Slowest relaxation of a stirred mixture of 4 species

N particles react by
2A ⇌ 2B, k = 1 forward, 1 back
2A ⇌ 2C, k = 1 forward, 1 back
2A ⇌ 2D, k = 4 forward, 1 back
A + D ⇌ B + C, k = 1 forward, 2 back
A + D ⇌ C + D, k = 1 forward, 1 back
at rates k·nn′/N, or k·n(n − 1)/N for like reactants. Bound the master equation's least nonzero decay rate Δ, over all compositions, as N → ∞.

All bounds are rounded outwards (lower ones down, upper ones up). The percentage width comes from the printed bounds.

Write dp/dt = −Hp/N. Detailed balance holds at A:B:C:D = 1:1:1:2, so H is similar to a sum of positive terms hᵢⱼ, one for each pair of particles. Two particles: H = [[12,−2,−2,−2], [−2,2,0,0], [−2,0,2,0], [−8,0,0,2]] on AA,BB,CC,DD; H = [[2,−2,−1], [−1,2,0], [−1,0,1]] on AD,BC,CD; and H = 0 on any other pair. So a pair term has norm 14.

Upper bounds. The fractions obey a′ = −12a² − 2ad + 2b² + 2bc + 2c² + cd + 2d², b′ = 2a² + ad − 2b² − 2bc, c′ = 2a² + 2ad − 2bc − 2c² − cd, d′ = 8a² − ad + 2bc − 2d². Near an equilibrium, linear observables are eigenfunctions up to an error of order 1/√N, so each nonzero eigenvalue x of the linearized dynamics is at least Δ. Its matrix is minus the Jacobian. For example, by composition A:B:C:D,
1:1:1:2 has [[28,−6,−8,−7], [−6,6,2,−1], [−8,2,8,−1], [−14,−2,−2,9]]/5, x(25x³ − 255x² + 612x − 376) = 0, so Δ ≤ 0.9673.

Lower bounds. H² sums products of pair terms that coincide (≥ 0), share one particle (T) or are disjoint (R ≥ 0). If T + tR ≥ κH for n particles and some fixed t, averaging over the n-subsets of N particles gives T + tR(n − 3)/(N − 3) ≥ κH(N − 2)/(n − 2). For large N the left side is at most H², so Δ ≥ κ/(n − 2). For n = 3, κ is the least generalized eigenvalue away from the zero mode. On the classes of connected states on which H acts:
AAA,AAC,ABB,ABD,ACC,ADD,BBC,BCD,CCC,CDD: H = [[36,0,−2,0,−2,−2,0,0,0,0], [0,12,0,0,0,0,−2,0,−6,−2], [−6,0,2,0,0,0,0,0,0,0], [0,0,0,2,0,0,−4,−1,0,0], [−6,0,0,0,2,0,0,0,0,0], [−24,0,0,0,0,6,0,−2,0,−2], [0,−2,0,−1,0,0,6,0,0,0], [0,0,0,−1,0,−2,0,3,0,0], [0,−2,0,0,0,0,0,0,6,0], [0,−8,0,0,0,−2,0,0,0,4]], T = [[864,0,−48,0,−48,−56,0,4,0,4], [0,8,0,2,0,4,−8,0,−24,−4], [−144,0,8,0,8,8,0,0,0,0], [0,8,0,2,0,2,−16,−2,0,0], [−144,0,8,0,8,8,0,0,0,0], [−672,16,32,2,32,58,0,−10,0,−14], [0,−8,0,−4,0,0,24,0,0,0], [48,0,0,−2,0,−10,0,6,0,2], [0,−8,0,0,0,0,0,0,24,0], [48,−16,0,0,0,−14,0,2,0,12]], κ(κ − 4)²(11κ⁶ − 294κ⁵ + 565κ⁴ + 2422κ³ − 1912κ² − 4912κ − 128) = 0, κ = −1.722
AAB,AAD,ABC,ACD,BBB,BBD,BCC,BDD,CCD,DDD: H = [[12,0,0,0,−6,0,−2,−2,0,0], [0,16,−2,−1,0,−2,0,0,−2,−6], [0,−2,2,0,0,0,0,0,0,0], [0,−2,0,3,0,0,−4,0,−2,0], [−2,0,0,0,6,0,0,0,0,0], [0,−2,0,0,0,2,0,0,0,0], [−2,0,0,−1,0,0,6,0,0,0], [−8,0,0,0,0,0,0,2,0,0], [0,−2,0,−1,0,0,0,0,4,0], [0,−8,0,0,0,0,0,0,0,6]], T = [[8,0,0,2,−24,0,−8,0,0,0], [0,136,−28,−14,0,−8,4,0,−10,−48], [0,−28,2,1,0,4,0,0,4,12], [8,−28,2,8,0,4,−20,0,−4,12], [−8,0,0,0,24,0,0,0,0,0], [0,−8,4,2,0,0,0,0,0,0], [−8,2,0,−5,0,0,24,0,0,0], [0,0,0,0,0,0,0,0,0,0], [0,−10,4,−2,0,0,0,0,10,0], [0,−64,16,8,0,0,0,0,0,24]], κ(κ − 4)(3κ⁷ − 35κ⁶ + 16κ⁵ + 568κ⁴ − 679κ³ − 1976κ² + 2032κ + 128) = 0, κ = −3.280
That proves nothing.

Lower bounds on Δ as n grows. Knabe's version uses only the n-particle gap ε and the pair term's norm, and the other columns are κ/(n − 2):
n | largest matrix | gap ε of H ≥ | Knabe (ε − 14)/(n − 2) | t = 0 | t = 1 | t = 100 | seconds
3 | 10 | 0.2751 | none | fails (≈ −3.3) | fails (≈ −3.3) | fails (≈ −3.3) | 0.01
4 | 19 | 1.324 | none | fails (≈ −2.1) | fails (≈ −1.1) | fails (≈ −0.56) | 0.02
5 | 28 | 2.858 | none | fails (≈ −0.99) | fails (≈ −0.27) | 0.947 | 0.02
7 | 60 | 5.378 | none | fails (≈ −0.32) | 0.633 | 0.9594 | 0.04
10 | 146 | 8.321 | none | 0.144 | 0.777 | 0.9629 | 0.1
15 | 408 | 13.17 | none | 0.477 | 0.855 | 0.9647 | 2

So 0.9647 ≤ Δ ≤ 0.9673, a width of 0.27% of the upper bound. A worst state (uncertified) at n = 15, t = 100 has mean composition 19:23:21:37%, against 20:20:20:40% for the best equilibrium above.